15 spin-polarized electrons on Haldane's sphere at 2l = 22 with V₁, V₃ and V₅ repulsion

N = 15 spin-polarized electrons share the 23 orbitals of one Landau level on a sphere, a finite shell with l = 11. That is the value 2l = (5/3) N − 3 of the Read–Rezayi ν = 3/5 state. With n_m the number of pairs of angular momentum 2l − m (m odd), and Haldane's pseudopotentials V_m as coefficients,
H = n₁ + 0.4 n₃ + 0.1 n₅.
Bound the ground-state energy E.

Bounds are rounded outwards (lower ones down, upper ones up), and the certificate's constant down. Gaps come from the printed numbers, and the shares of the excess are rounded to sum to 100%.

The 11 numbers n_m ≥ 0 sum to 105. Spread evenly over the pair states they give 25.77, the mean energy of all 490,314 states. The occupations 01111111000001111111100 of the L_z orbitals give E ≤ 23.33. An unrestricted determinant (0.2 s) gives E ≤ 22.88. The best vector in 12,346 occupation states (2 s) gives E ≤ 22.28. Gaps to the best upper bound are given as shares of the 3.49 gained below that mean.

Minimizing ⟨H⟩ over mean n_m, under conditions that every state obeys, bounds E from below. The rank-k density multipole has the square G_k = 15 + 2 Σ R_k(m) n_m ≥ 0, where the 6j symbol in R_k(m) = 23(−1)^m{11 11 22−m; 11 11 k} makes it a polynomial in x = (22 − m)(23 − m)/264 − 1: R₁ = x, R₂ = (264 x² + x − 88)/175. The eight holes form h_m = n_m − (7/23) w_m ≥ 0 pairs in a channel of w_m states, so n₁ ≥ 301/23, n₃ ≥ 273/23, n₅ ≥ 245/23 and so on.
With G₁ alone, the minimum 0.81 has n₅ = 90/11 and n₇ ≈ 96.82, where R₁ ≈ 0.159, −0.091 and G₁ = 0. Dually, with rounded multipliers, every V_m ≥ 0.0363 + 0.4000 R₁, and Σ R_k n_m ≥ −7.5, so E ≥ 105·0.0363 − 7.5·0.4000 ≥ 0.81.
With G₁ and G₂ alone, the minimum 13.36 has n₃ ≈ 18.01, n₅ ≈ 61.58 and n₂₁ ≈ 25.40, where R₂ ≈ −0.209, −0.464, 0.977 and G₁ = G₂ = 0. Dually, again with rounded multipliers, every V_m ≥ 0.2066 + 0.6566 R₁ + 0.4553 R₂, so E ≥ 105·0.2066 − 7.5·1.1119 ≥ 13.35.
With G₁, …, G₃ alone, the minimum 20.98 has n₁ ≈ 15.93, n₅ ≈ 50.61, n₁₃ ≈ 21.77 and n₁₅ ≈ 16.69, where R₃ ≈ −0.054, −0.241, 0.281, −0.034 and G₁ = G₂ = G₃ = 0.
With G₁, …, G₆ alone, the minimum 21.14 has n₁ ≈ 16.21, n₅ ≈ 49.43, n₁₃ ≈ 34.33, n₁₅ ≈ 0.486 and n₂₁ ≈ 4.54, where R₆ ≈ −0.443, −0.107, 0.038, −0.369, 0.841 and G₁ = G₂ = G₃ = G₆ = 0.
Each row gives the bound, and the multipole that its minimum violates most, both from unrounded n_m.
conditions | E ≥ | gap | worst multipole | time
G_k, k ≤ 1 | 0.81 | 615% | G₂ = −88 | <1 ms
G_k, k ≤ 2 | 13.36 | 256% | G₃ = −80 | <1 ms
G_k, k ≤ 3 | 20.98 | 37% | G₇ = −35 | <1 ms
G_k, k ≤ 4 | 20.98 | 37% | G₇ = −35 | <1 ms
G_k, k ≤ 5 | 20.98 | 37% | G₇ = −35 | 1 ms
G_k, k ≤ 6 | 21.14 | 33% | G₇ = −54 | 1 ms
G_k, k ≤ 8 | 21.43 | 24% | G₁₀ = −13 | 3 ms
G_k, k ≤ 10 | 21.44 | 24% | G₂₀ = −4.9 | 3 ms
G_k, k ≤ 12 | 21.44 | 24% | G₂₀ = −4.9 | 4 ms
G_k, k ≤ 16 | 21.45 | 24% | G₂₀ = −2.8 | 6 ms
G_k, k ≤ 20 | 21.48 | 23% | G₂₁ = −0.22 | 7 ms
G_k, k ≤ 22 | 21.48 | 23% | all ≥ 0 | 6 ms
all G_k, holes | 21.62 | 19% | all ≥ 0 | 9 ms

A rounded certificate for the full linear program subtracts
0.3399 G₁ + 0.2753 G₂ + 0.0969 G₃ + 0.0006 G₁₂ + 0.0113 G₁₃ + 0.0132 G₁₄ + 0.0204 h₉ + 0.0219 h₁₁ + 0.0065 h₁₉ + 0.0147 h₂₁
from H, leaving the constant −10.70980 and pair energies ≥ 0.30789. So E ≥ 105·0.30789 − 10.70980 ≥ 21.61. The best trial state's excess of 0.67 over that sits, by unrounded values, in G₃ (34%), G₂ (27%), G₁₄ (8%), G₁ (8%), h₁₁ (7%) and h₉ (7%), with the other 9% in smaller terms. The unrounded certificate, which isn't printed, proves the stronger 21.62.

For cubic O, O†O + OO† has no three-body part, so it constrains the n_m too. Its positivity for O = a†a†a† (T1: 29 blocks up to 4×4, 60 ms) gives 21.63 (gap 19%). Adding O = a†a†a (T2: 33 blocks up to 11×11, 0.1 s) gives 22.06 (gap 6.3%). In all, 22.06 ≤ E ≤ 22.28, with the lower bound from the run with T2, whose own certificate isn't printed.

The mean n_m for m ≤ 19 at each optimum, and the structure factor from all the unrounded n_m (uncertified):
m | x | spread evenly | linear program | + T1, T2 | best trial
1 | 0.75 | 17.85 | 13.33 | 13.09 | 13.30
3 | 0.44 | 16.19 | 14.63 | 18.15 | 18.25
5 | 0.16 | 14.53 | 24.47 | 17.15 | 16.79
7 | −0.09 | 12.87 | 10.66 | 13.30 | 12.90
9 | −0.31 | 11.21 | 8.22 | 10.27 | 10.52
11 | −0.50 | 9.55 | 7.00 | 9.06 | 9.31
13 | −0.66 | 7.89 | 9.41 | 8.06 | 8.24
15 | −0.79 | 6.23 | 9.93 | 6.85 | 6.76
17 | −0.89 | 4.57 | 4.32 | 4.89 | 4.86
19 | −0.95 | 2.91 | 2.13 | 2.99 | 2.90
G_k/15 for k = 1, …, 12, linear program: 0, 0, 0, 0.61, 1.57, 0.12, 0.08, 0.57, 0.63, 0.97, 0.43, 0.
+ T1, T2: 0.00, 0.02, 0.11, 0.62, 0.90, 0.60, 0.55, 0.51, 0.44, 0.37, 0.31, 0.27.
Best trial: 0.01, 0.04, 0.15, 0.55, 0.88, 0.63, 0.54, 0.48, 0.43, 0.37, 0.30, 0.26.

With the same H and other fluxes:
2l | E ≥ | E ≤
20 | 25.13 | 25.29
21 | 23.53 | 23.79
22 | 22.06 | 22.28
23 | 20.71 | 20.99
The cusp E(21) + E(23) − 2E(22) lies between −0.32 and 0.66, which leaves its sign open.